Sturmian bounds for H₆⁵⁺ as a piece of the triangular lattice

Nuclei 1–6, each of charge 1, are fixed in the xy plane at (0,2), (1,1), (2,0), (2,2), (3,3) and (4,4), with x in units of 0.75 and y in units of 0.75√3. An electron in ℝ³, at distances r₁, …, r₆ from them, has H = −½Δ − 1/r₁ − … − 1/r₆ in atomic units. We enclose its ground energy E.

Bounds are rounded outwards (lower ones down, upper ones up), and the ratios Mv/v up for E's lower bound and down for its upper one. Gaps and percentages of −E come from the printed bounds.

The point group is Cs, and no two sites are equivalent. The table gives the distances Rᵢⱼ, the potential of the other charges Zⱼ, and ⟨H⟩ (rounded up) in each nucleus's own 1s orbital. Distances, overlaps and matrices are shown rounded, but used unrounded.
site | to 1 | to 2 | to 3 | to 4 | to 5 | to 6 | Σ Zⱼ/Rᵢⱼ | 1s energy
1 | 0 | 1.5 | 3 | 1.5 | 2.60 | 3.97 | 2.30 | −2.62
2 | 1.5 | 0 | 1.5 | 1.5 | 3 | 4.5 | 2.56 | −2.80
3 | 3 | 1.5 | 0 | 2.60 | 3.97 | 5.41 | 1.82 | −2.22
4 | 1.5 | 1.5 | 2.60 | 0 | 1.5 | 3 | 2.72 | −2.95
5 | 2.60 | 3 | 3.97 | 1.5 | 0 | 1.5 | 2.30 | −2.62
6 | 3.97 | 4.5 | 5.41 | 3 | 1.5 | 0 | 1.66 | −2.07
Site 4 gives E ≤ −2.95, and merging all 6 units of charge gives E ≥ −18.

In the inner product of −½Δ + k²/2, k/rᵢ = Σₙ Pᵢₙ/n, where Pᵢₙ projects on the n² Sturmians of shell n about site i (hydrogen orbitals, all with exponent k). So H ≥ −k²/2 exactly when K = Σ ZᵢPᵢₙ/n is at most k (Birman–Schwinger). Past shell N, replacing 1/n by 1/(N+1) raises K and gives a lower bound on E, while replacing it by 0 gives an upper bound. As Σₙ Pᵢₙ = 1, either leaves a finite matrix.

For N = 1, K ≤ 3 + ½Σ ZᵢPᵢ₁, and that sum's nonzero eigenvalues are those of Mᵢⱼ = S(Rᵢⱼ)Zⱼ, with the overlap S(R) = (1+kR)e^(−kR). For a positive v, the top one lies between the least and greatest (Mv)ᵢ/vᵢ (Collatz–Wielandt). At k = 3.6, S(1.5) = 0.029, S(2.60) = 0.00090 and the rest are under 0.0005. Here are M and a v:
M | 1 | 2 | 3 | 4 | 5 | 6 | v | Mv/v
1 | 1 | 0.029 | <0.001 | 0.029 | 0.001 | <0.001 | 1 | 1.059
2 | 0.029 | 1 | 0.029 | 0.029 | <0.001 | <0.001 | 1 | 1.087
3 | <0.001 | 0.029 | 1 | 0.001 | <0.001 | <0.001 | 1 | 1.031
4 | 0.029 | 0.029 | 0.001 | 1 | 0.029 | <0.001 | 1 | 1.088
5 | 0.001 | <0.001 | <0.001 | 0.029 | 1 | 0.029 | 1 | 1.059
6 | <0.001 | <0.001 | <0.001 | <0.001 | 0.029 | 1 | 1 | 1.030
So K ≤ 3 + 1.088/2 ≤ 3.6, and E ≥ −6.48.
For the upper bound, K ≥ Σ ZᵢPᵢ₁. At k = 1.7, S(1.5) = 0.277, S(2.60) = 0.065, S(3) = 0.037, S(3.97) = 0.0091, S(4.5) = 0.0041 and S(5.41) = 0.0010. Here are M and a v:
M | 1 | 2 | 3 | 4 | 5 | 6 | v | Mv/v
1 | 1 | 0.277 | 0.037 | 0.277 | 0.065 | 0.009 | 13 | 1.737
2 | 0.277 | 1 | 0.277 | 0.277 | 0.037 | 0.004 | 15 | 1.709
3 | 0.037 | 0.277 | 1 | 0.065 | 0.009 | 0.001 | 8 | 1.722
4 | 0.277 | 0.277 | 0.065 | 1 | 0.277 | 0.037 | 16 | 1.702
5 | 0.065 | 0.037 | 0.009 | 0.277 | 1 | 0.277 | 10 | 1.730
6 | 0.009 | 0.004 | 0.001 | 0.037 | 0.277 | 1 | 5 | 1.711
So K reaches 1.702 ≥ 1.7, and E ≤ −1.445.

More shells, with k tuned, give these bounds in interval arithmetic. Only functions invariant under Cs are needed, as the ground state is positive.
N | functions | tail 6/(N+1) | lower | upper | gap/(−E) | time
1 | 6 | 3 | −6.26 | −1.46 | 148% | 30 ms
2 | 24 | 2 | −4.06 | −2.13 | 59% | 20 ms
3 | 60 | 3/2 | −3.53 | −2.62 | 28% | 30 ms
4 | 120 | 6/5 | −3.36 | −2.91 | 14% | 30 ms
6 | 336 | 6/7 | −3.275 | −3.176 | 3.0% | 90 ms
8 | 720 | 2/3 | −3.261 | −3.232 | 0.89% | 0.4 s
11 | 1716 | 1/2 | −3.2560 | −3.2465 | 0.29% | 2.5 s
From N = 6 to 11 the gap falls like N^−3.9. The upper bound passes site 4's −2.95 by N = 6. An uncertified Ritz calculation in 258 Gaussians gives −3.2525.

A cut only misprices the weight beyond it. Here, uncertified, are the N = 11 trial state's weights ⟨Pᵢₙ⟩ in percent, the Gaussians' ⟨1/rᵢ⟩ = −∂E/∂Zᵢ, and the same derivative of the N = 2 lower bound.
site | n=1 | 2 | 3 | 4 | 5 | 6 | 7 | 8 | n>8 | ⟨1/rᵢ⟩ | at N=2
1 | 19.1 | 34.8 | 32.1 | 9.8 | 1.9 | 0.9 | 0.4 | 0.2 | 0.8 | 0.812 | 1.24
2 | 27.0 | 33.8 | 25.7 | 8.9 | 2.2 | 0.9 | 0.5 | 0.3 | 0.7 | 0.900 | 1.37
3 | 2.1 | 8.5 | 22.6 | 31.0 | 21.6 | 8.0 | 2.4 | 1.2 | 2.6 | 0.451 | 0.852
4 | 43.6 | 35.7 | 16.2 | 2.5 | 1.0 | 0.2 | 0.2 | 0.1 | 0.5 | 1.09 | 1.42
5 | 7.0 | 15.3 | 27.9 | 27.8 | 14.1 | 4.0 | 1.4 | 0.7 | 1.8 | 0.559 | 0.886
6 | 0.3 | 1.4 | 5.5 | 13.6 | 22.5 | 24.9 | 16.5 | 6.9 | 8.4 | 0.303 | 0.777
So ⟨−½Δ⟩ ≈ −3.253 + 0.812 + 0.900 + 0.451 + 1.09 + 0.559 + 0.303 ≈ 0.86. Cutting only some sites from 8 shells to 2 drops the lower bound from −3.261 to −3.532 for {6} (8.3% of −E), −3.418 for {3} (4.8%), −3.380 for {5} (3.7%), −3.295 for {2} (1.0%), −3.294 for {1} (1.0%) and −3.275 for {4} (0.43%).

Changing the charge of {3}, at N = 8:
charge | E
0.25 | [−2.946, −2.924]
0.5 | [−3.047, −3.023]
0.75 | [−3.152, −3.125]
1 | [−3.261, −3.232]
1.25 | [−3.380, −3.347]
1.5 | [−3.518, −3.474]
E is concave in it, with slope −⟨1/r₃⟩. So the chords from 1 to 0.25 and 1.5 prove 0.38 ≤ ⟨1/r₃⟩ ≤ 0.572.